Keeping one direction of a positive remainder for a hindered plane rotor

(a) A plane rotor has H = −d²/dθ² + V with V = (1/4) cos 2θ, on 2π-periodic functions and in units of its rotational constant. E₀ is its lowest energy. Compare V with a solvable potential, then improve that bound by the Cauchy–Schwarz inequality.
(b) As in (a), with V = (1/2) cos 2θ.

Bounds are rounded outwards (lower ones down, upper ones up). Percentages come from the rounded numbers as printed.

(a) The ground state has no node, so work among states even in θ. With c = cos θ ∈ [−1, 1], V = c²/2 − 1/4.

Without V, H₀ has the levels n², with φ = 1 at energy e₀ = 0 and a gap Δ = 1 above it. The remainder P = V + 1/4 is nonnegative,
  V + 1/4 = c²/2 ≥ 0
and dropping it gives E₀ ≥ −1/4.

Keep instead P ≥ |Pφ⟩⟨Pφ|/⟨P⟩ and H₀ ≥ e₀ + Δ(1 − |φ⟩⟨φ|). Their sum exceeds e₀ by at least the lower eigenvalue δ of a 2 × 2 matrix on the span of φ and Pφ, with trace Δ + ⟨P²⟩/⟨P⟩ and determinant Δ⟨P⟩. Averaging over the normalized measure, ⟨cⁿ⁺²⟩/⟨cⁿ⟩ = (n + 1)/(n + 2) and odd moments vanish, so ⟨c²⟩ = 1/2 and ⟨c⁴⟩ = 3/8. Then
  ⟨P⟩ = ⟨c²/2⟩ = 1/4
  ⟨P²⟩ = ⟨c⁴/4⟩ = 3/32
  trace = 1 + (3/32)/(1/4) = 11/8 and determinant = 1/4
so E₀ ≥ −1/4 + δ = −1/4 + 11/16 − √((11/16)² − 1/4) = 7/16 − √57/16 > −0.035. From above, φ itself gives E₀ ≤ −1/4 + 1/4 = 0.

So −0.035 ≤ E₀ ≤ 0.000, a gap of 14% of the zero-point energy (0.242). Numerically (uncertified) E₀ ≈ −0.0078. On the same scale the lower bounds −0.250 and −0.035 miss it by 100% and 11%, and the upper by 3.2%. The projection recovers 89% of what dropping P lost.

(b) With c = cos θ ∈ [−1, 1], V = c² − 1/2.

Without V, H₀ has the levels n², with φ = 1 at energy e₀ = 0 and a gap Δ = 1 above it. The remainder P = V + 1/2 is nonnegative,
  V + 1/2 = c² ≥ 0
and dropping it gives E₀ ≥ −1/2.

Averaging over the normalized measure, ⟨cⁿ⁺²⟩/⟨cⁿ⟩ = (n + 1)/(n + 2) and odd moments vanish, so ⟨c²⟩ = 1/2 and ⟨c⁴⟩ = 3/8. Then
  ⟨P⟩ = ⟨c²⟩ = 1/2
  ⟨P²⟩ = ⟨c⁴⟩ = 3/8
  trace = 1 + (3/8)/(1/2) = 7/4 and determinant = 1/2
so E₀ ≥ −1/2 + δ = −1/2 + 7/8 − √((7/8)² − 1/2) = 3/8 − √17/8 > −0.141. From above, φ itself gives E₀ ≤ −1/2 + 1/2 = 0.

Take ψ = 1 − 2c²/5 + c⁴/5, so that ψ′ = (4c/5 − 4c³/5) sin θ. With ⟨c⁶⟩ = 5/16, ⟨c⁸⟩ = 35/128 and ⟨c¹⁰⟩ = 63/256 as well,
  norm = ⟨c⁸/25 − 4c⁶/25 + 14c⁴/25 − 4c²/5 + 1⟩ = 7/640 − 1/20 + 21/100 − 2/5 + 1 = 2467/3200
  kinetic = ⟨−16c⁸/25 + 48c⁶/25 − 48c⁴/25 + 16c²/25⟩ = −7/40 + 3/5 − 18/25 + 8/25 = 1/40
  potential = ⟨c¹⁰/25 − 9c⁸/50 + 16c⁶/25 − 27c⁴/25 + 7c²/5 − 1/2⟩ = 63/6400 − 63/1280 + 1/5 − 81/200 + 7/10 − 1/2 = −71/1600
and E₀ ≤ (1/40 − 71/1600)/(2467/3200) = −62/2467 < −0.025.

So −0.141 ≤ E₀ ≤ −0.025, a gap of 25% of the zero-point energy (0.469). Numerically (uncertified) E₀ ≈ −0.0310. On the same scale the lower bounds −0.500 and −0.141 miss it by 100% and 23%, and the upper bounds 0.000 and −0.025 by 6.6% and 1.3%. The projection recovers 77% of what dropping P lost.